Handy–Bessis bounds for a planar rotor in the potential −10 cos φ + 3 cos 2φ + 6 cos 3φ

A planar rotor has H = n² + V in units of its rotational constant, with V = −10 cos φ + 3 cos 2φ + 6 cos 3φ and n = −i d/dφ on functions of period 2π. V has local minima of −12.6 at φ ≈ ±0.993; a local minimum of 7.00 at φ = π; a local maximum of −1.00 at φ = 0; local maxima of 11.3 at φ ≈ ±2.36. Bound the lowest level, E₀.

Bounds, including derived ones, are rounded outwards (lower ones down, upper ones up). Widths come from the printed numbers.

The lowest state has no node, so cₜ = ∫ψ cos tφ dφ are the moments of a positive measure. For a test function h, (H − E)h = R with
  R = −h″ + (−10 cos φ + 3 cos 2φ + 6 cos 3φ − E)h.
At E = E₀, ∫Rψ dφ = 0. Taking h = cos tφ gives
  3cₜ₊₃ + 1.5cₜ₊₂ − 5cₜ₊₁ + [t² − E]cₜ − 5cₜ₋₁ + 1.5cₜ₋₂ + 3cₜ₋₃ = 0
With c₀ = 1, in terms of E, c₁ and c₂,
  c₃ = (E + 10c₁ − 3c₂)/6
  c₄ = (20 − E − 20c₁ + 4Ec₁ + 11c₂)/12
  c₅ = (−96 + 23E + 308c₁ − 12Ec₁ − 189c₂ + 24Ec₂)/72
  c₆ = (352 − 115E + 8E² − 1500c₁ + 172Ec₁ + 865c₂ − 48Ec₂)/144
  c₇ = (−10656 + 1909E − 48E² + 19876c₁ − 2772Ec₁ + 96E²c₁ − 11751c₂ + 888Ec₂)/864

Their Toeplitz matrix must be positive. Where that fails, some h has R > 0, which the integral above forbids at E₀. At E = −10,
  h = 2.2 − cos 3φ
  h″ = 9 cos 3φ
  R = 19 − 23.5 cos φ + 11.6 cos 2φ − 5.8 cos 3φ + 5 cos 4φ − 1.5 cos 5φ − 3 cos 6φ
R is positive, with minimum 0.59 at φ ≈ ±0.972. As h > 0 too, the local energy E + R/h exceeds E, and E₀ > −10 (Barta).
At E = −7.95,
  h = 146 + 130 cos φ − 36 cos 2φ − 90 cos 3φ − 30 cos 4φ + 10 cos 6φ + cos 7φ
  h″ = −130 cos φ + 144 cos 2φ + 810 cos 3φ + 480 cos 4φ − 360 cos 6φ − 49 cos 7φ
  R = 186.7 − 254.5 cos φ + 152.8 cos 2φ − 94.5 cos 3φ + 85.5 cos 4φ − 141.5 cos 5φ + 119.5 cos 6φ − 83.05 cos 7φ + 10 cos 8φ + 31.5 cos 9φ + 3 cos 10φ
R is positive, with minimum 2.3 at φ ≈ ±1.62. Also h > 0, so E₀ > −7.95.
At E = −6.5,
  h = 0.2 − 16 cos φ + 9 cos 2φ + 4 cos 4φ − cos 5φ
  h″ = 16 cos φ − 36 cos 2φ − 64 cos 4φ + 25 cos 5φ
  R = 94.8 − 152 cos φ + 130.1 cos 2φ − 89.3 cos 3φ + 60.5 cos 4φ − 24.5 cos 5φ + 11 cos 6φ + 10.5 cos 7φ − 3 cos 8φ
R is positive, with minimum 0.42 at φ ≈ ±0.548. Here h changes sign at φ ≈ ±1.88. Kept only where h < 0, so that hR < 0, the test function is a trial state of energy below E, so E₀ < −6.5.
At E = −7.6,
  h = −117.6 − 152 cos φ + 44 cos 2φ + 82 cos 3φ + 30 cos 4φ − 10 cos 6φ − cos 7φ
  h″ = 152 cos φ − 176 cos 2φ − 738 cos 3φ − 480 cos 4φ + 360 cos 6φ + 49 cos 7φ
  R = 178.24 − 234.2 cos φ + 96.6 cos 2φ + 27.6 cos 3φ − 110 cos 4φ + 153.5 cos 5φ − 140 cos 6φ + 83.4 cos 7φ − 10 cos 8φ − 31.5 cos 9φ − 3 cos 10φ
R is positive, with minimum 1.0 at φ ≈ ±0.648. Here h changes sign at φ ≈ ±2.15, so E₀ < −7.6.
The table has the best bounds found as more moments are used, each with an exactly checked h. Diagonalization guides the search for E. The interval's width is relative to the first excitation energy, E₁ − E₀ ≈ 0.430.

moments up to | largest parity block | E₀ | width | seconds
harmonic 4 | 3 | [−12.29, −0.14] | 28 | 0.04
harmonic 6 | 4 | [−9.13, −3.38] | 13 | 0.04
harmonic 8 | 5 | [−8.61, −6.84] | 4.1 | 0.04
harmonic 10 | 6 | [−7.90, −7.63] | 0.63 | 0.04
harmonic 12 | 7 | [−7.779, −7.764] | 0.035 | 0.06
harmonic 14 | 8 | [−7.7737, −7.7694] | 0.010 | 0.07
harmonic 16 | 9 | [−7.77170, −7.77146] | 5.6×10⁻⁴ | 0.07
harmonic 20 | 11 | [−7.7715789, −7.7715777] | 2.8×10⁻⁶ | 0.1
harmonic 24 | 13 | [−7.771578309, −7.771578308] | 2.3×10⁻⁹ | 0.2

Let E* be the lowest level for V = −10 cos φ + 3 cos 2φ + 3 cos 3φ. With test functions h,
  R = −h″ + (−10 cos φ + 3 cos 2φ + 3 cos 3φ − E)h
  1.5cₜ₊₃ + 1.5cₜ₊₂ − 5cₜ₊₁ + [t² − E]cₜ − 5cₜ₋₁ + 1.5cₜ₋₂ + 1.5cₜ₋₃ = 0
  c₃ = (E + 10c₁ − 3c₂)/3
  c₄ = (10 − E − 15c₁ + 2Ec₁ + 10c₂)/3
  c₅ = (−39 + 13E + 166c₁ − 6Ec₁ − 84c₂ + 6Ec₂)/9
At E = −6.56,
  h = 189 + 218.5 cos φ − 10 cos 2φ − 70 cos 3φ − 30 cos 4φ − cos 5φ + 4 cos 6φ + cos 7φ
  h″ = −218.5 cos φ + 40 cos 2φ + 630 cos 3φ + 480 cos 4φ + 25 cos 5φ − 144 cos 6φ − 49 cos 7φ
  R = 27.34 − 25.39 cos φ + 0.15 cos 2φ + 10.05 cos 3φ − 1.55 cos 4φ − 20.06 cos 5φ + 20.24 cos 6φ − 10.94 cos 7φ − 0.5 cos 8φ + 7.5 cos 9φ + 1.5 cos 10φ
R is positive, with minimum 0.43 at φ ≈ ±0.284. Also h > 0, so E* > −6.56.
At E = −6.5,
  h = −184.4 − 224.5 cos φ + 10 cos 2φ + 70 cos 3φ + 30 cos 4φ + cos 5φ − 4 cos 6φ − cos 7φ
  h″ = 224.5 cos φ − 40 cos 2φ − 630 cos 3φ − 480 cos 4φ − 25 cos 5φ + 144 cos 6φ + 49 cos 7φ
  R = 43.9 − 61.5 cos φ + 34.05 cos 2φ − 9.45 cos 3φ − 9.25 cos 4φ + 20 cos 5φ − 20 cos 6φ + 11 cos 7φ + 0.5 cos 8φ − 7.5 cos 9φ − 1.5 cos 10φ
R is positive, with minimum 0.25 at φ = 0. Here h changes sign at φ ≈ ±2.46, so E* < −6.5.
Moments up to harmonic 24 put E* in [−6.527619461, −6.527619460], and E* − E₀ in [1.243958847, 1.243958849].